Choosing moments to bound the energy of an open chain of 8 sites in the attractive Hubbard model

The eight sites have one orbital each, and the seven bonds are 1–2–…–8. The Hamiltonian is H = −t Σ hᵢⱼ + U Σ nᵢ↑nᵢ↓, where hᵢⱼ = Σσ (c†ᵢσ cⱼσ + h.c.) hops along a bond. Here t = 1 and U = −2, so energies are in units of t.

E₀ is the lowest energy of this finite lattice model with seven electrons. Which of nine families of constraints raise a lower bound on it most?

Bounds are rounded outwards (lower ones down, upper ones up), and in the table of candidates, shares between 1.5% and 2% are rounded down. Unless stated otherwise, gaps and percentages come from the printed numbers.

The one-electron levels are ±1.879, ±1.532, ±1 and ±0.347, so seven free electrons leave an open shell, with one in the orbital at −0.347, at a total of −9.17. With the interaction, the best determinant found gives E₀ ≤ −12.23982, and a Lanczos vector of spin 1/2 over 3920 determinants gives E₀ ≤ −12.73058. Their difference, 0.49076, serves as the correlation energy.

A ground state chosen with total Sᶻ = ½ makes the matrix ⟨A†B⟩ positive semidefinite for A, B in any list of operators, and has ⟨A†(Σnᵢ − 7)⟩ = ⟨A†(Sᶻ − ½)⟩ = 0, so the least ⟨H⟩ under these conditions is a lower bound. The first list has 1, cᵢσ, nᵢ, nᵢ↑nᵢ↓, cᵢ↑cᵢ↓, the spins Sᵢ and their adjoints. Averaging over the symmetry (1↔8, 2↔7, 3↔6, 4↔5) leaves 208 unknown moments, and the bound is −15.17025, which up to rounding is the free value plus U for three pairs. No state has the optimal moments found. They make site 2 empty, single and double with probabilities p₀ = 0.500, p₁ = 0.026 and p₂ = 0.474, for which Cauchy–Schwarz limits √(⟨h₁₂⟩² + ⟨h₂₃⟩²) to √(8p₁)(√p₀ + √p₂) = 0.64, yet they have √(1.575² + 1.121²) = 1.93.

At site 2 the equations of motion are
  [c₂↑, H] = −c₁↑ − c₃↑ − 2n₂↓c₂↑,
  [n₂↓c₂↑, H] = −2n₂↓c₂↑ − (n₂↓c₁↑ − S⁻₂c₁↓ + c†₁↓c₂↑c₂↓) − (n₂↓c₃↑ − S⁻₂c₃↓ + c†₃↓c₂↑c₂↓).
They suggest some of these nine candidates, each taken together with adjoints, spin-rotated images and i ↔ j:
- Hubbard operators: nᵢ↓cᵢ↑ on the 8 sites
- bond hops: c†ᵢσ cⱼσ′ on the 7 bonds
- charge-dressed electrons: nᵢcⱼ↑ on the 7 bonds
- pair-dressed holes: c†ⱼ↓cᵢ↑cᵢ↓ on the 7 bonds
- exchange operators: Sᵢ·Sⱼ on the 7 bonds
- distant spin dressings: Sᶻᵢcₖ↑ + S⁻ᵢcₖ↓ on the 6 pairs i, k two bonds apart
- distant pair dressings: c†ₖ↓cᵢ↑cᵢ↓ on the 6 pairs i, k two bonds apart
- three-site density matrices: ρ ⪰ 0 on the 6 connected triples
- stationarity conditions: ⟨[H, A†B]⟩ = 0, true of any eigenstate, for A and B of the form cᵢ↑ or nᵢ↓cᵢ↑

Each round tries every candidate left. The table gives the share of the remaining gap that it closes, and the best is kept. A row ends when its family is kept. We stop after six rounds. Figures for sets whose bounds aren't printed use unrounded values.

candidate | round 1 | round 2 | round 3 | round 4 | round 5 | round 6
Hubbard operators | 85% | 21% | 37%
bond hops | 86%
charge-dressed electrons | 0% | 12% | 7% | 19% | 20% | 23%
pair-dressed holes | 0% | 9% | 17% | 28%
exchange operators | 0% | 0.4% | 3% | 1.6% | 1.7% | 1%
distant spin dressings | 0% | 0.2% | 0% | 14% | 19% | 13%
distant pair dressings | 0% | 0% | 0% | 19% | 25%
three-site density matrices | 84% | 43%
stationarity conditions | 0% | 1% | 15% | 13% | 11% | 9%

round | added | moments | largest block | seconds for the kept set | E₀ ≥ | gap/correlation energy
1 | bond hops | 513 | 26 | 0.2 | −13.07530 | 70%
2 | three-site density matrices | 962 | 26 | 0.9 | −12.92574 | 40%
3 | Hubbard operators | 1010 | 26 | 0.9 | −12.85378 | 25%
4 | pair-dressed holes | 1196 | 26 | 1.5 | −12.81983 | 18%
5 | distant pair dressings | 1474 | 26 | 1.7 | −12.79749 | 14%
6 | charge-dressed electrons | 1875 | 28 | 3.1 | −12.78240 | 11%

The charge-dressed electrons work together with the bond hops: they raise the bound by under 0.001 in round 1, but by 0.042 in round 2. Once the bond hops are in, the gain from Hubbard operators falls from 2.069 to 0.071. Leaving one family out of the final set multiplies its gap by 1.07 (bond hops), 1.92 (three-site density matrices), 2.1 (Hubbard operators), 1.48 (pair-dressed holes), 1.38 (distant pair dressings) and 1.29 (charge-dressed electrons).

Here are some uncertified moments of the optima found, beside the symmetry-averaged trial state's. Some spin correlations are left out.

moment | round 1 | round 2 | round 6 | trial state
⟨n₁⟩ | 0.715 | 0.710 | 0.711 | 0.702
⟨n₂⟩ | 1.007 | 1.027 | 1.037 | 1.056
⟨n₃⟩ | 0.849 | 0.823 | 0.816 | 0.797
⟨n₄⟩ | 0.929 | 0.940 | 0.936 | 0.944
⟨n₁↑n₁↓⟩ | 0.217 | 0.201 | 0.206 | 0.196
⟨n₂↑n₂↓⟩ | 0.342 | 0.335 | 0.337 | 0.344
⟨n₃↑n₃↓⟩ | 0.261 | 0.240 | 0.221 | 0.206
⟨n₄↑n₄↓⟩ | 0.302 | 0.300 | 0.282 | 0.277
⟨h₁₂⟩ | 1.383 | 1.401 | 1.424 | 1.456
⟨h₂₃⟩ | 1.114 | 1.103 | 1.083 | 1.064
⟨h₃₄⟩ | 1.200 | 1.212 | 1.206 | 1.206
⟨h₄₅⟩ | 1.192 | 1.191 | 1.174 | 1.187
⟨S₁·S₂⟩ | – | −0.127 | −0.135 | −0.139
⟨S₂·S₃⟩ | – | −0.077 | −0.083 | −0.079
⟨S₃·S₄⟩ | – | −0.087 | −0.099 | −0.095
⟨S₄·S₅⟩ | – | −0.084 | −0.096 | −0.094

With the multipliers checked in interval arithmetic, the families kept give −12.78240 ≤ E₀ ≤ −12.73058. For other values of U, here is the bracket with the first list and Hubbard operators, and the share of it that one more family closes.

U | −8 | 1 | 2 | 4 | 8 | 16
E₀ ≤ | −27.843 | −7.813 | −6.730 | −5.250 | −3.843 | −2.912
E₀ ≥ | −29.067 | −7.937 | −7.102 | −6.064 | −5.067 | −4.350
bond hops | 18% | 16% | 25% | 21% | 9% | 3%
charge-dressed electrons | 44% | 36% | 27% | 25% | 33% | 48%
pair-dressed holes | 34% | 22% | 17% | 12% | 7% | 4%
exchange operators | 0% | 0% | 0% | 0% | 0% | 0%
distant spin dressings | 13% | 36% | 33% | 31% | 29% | 27%
distant pair dressings | 17% | 11% | 9% | 7% | 5% | 3%
three-site density matrices | 80% | 48% | 57% | 67% | 80% | 90%
stationarity conditions | 1% | 0.5% | 1% | 1% | 1% | 1%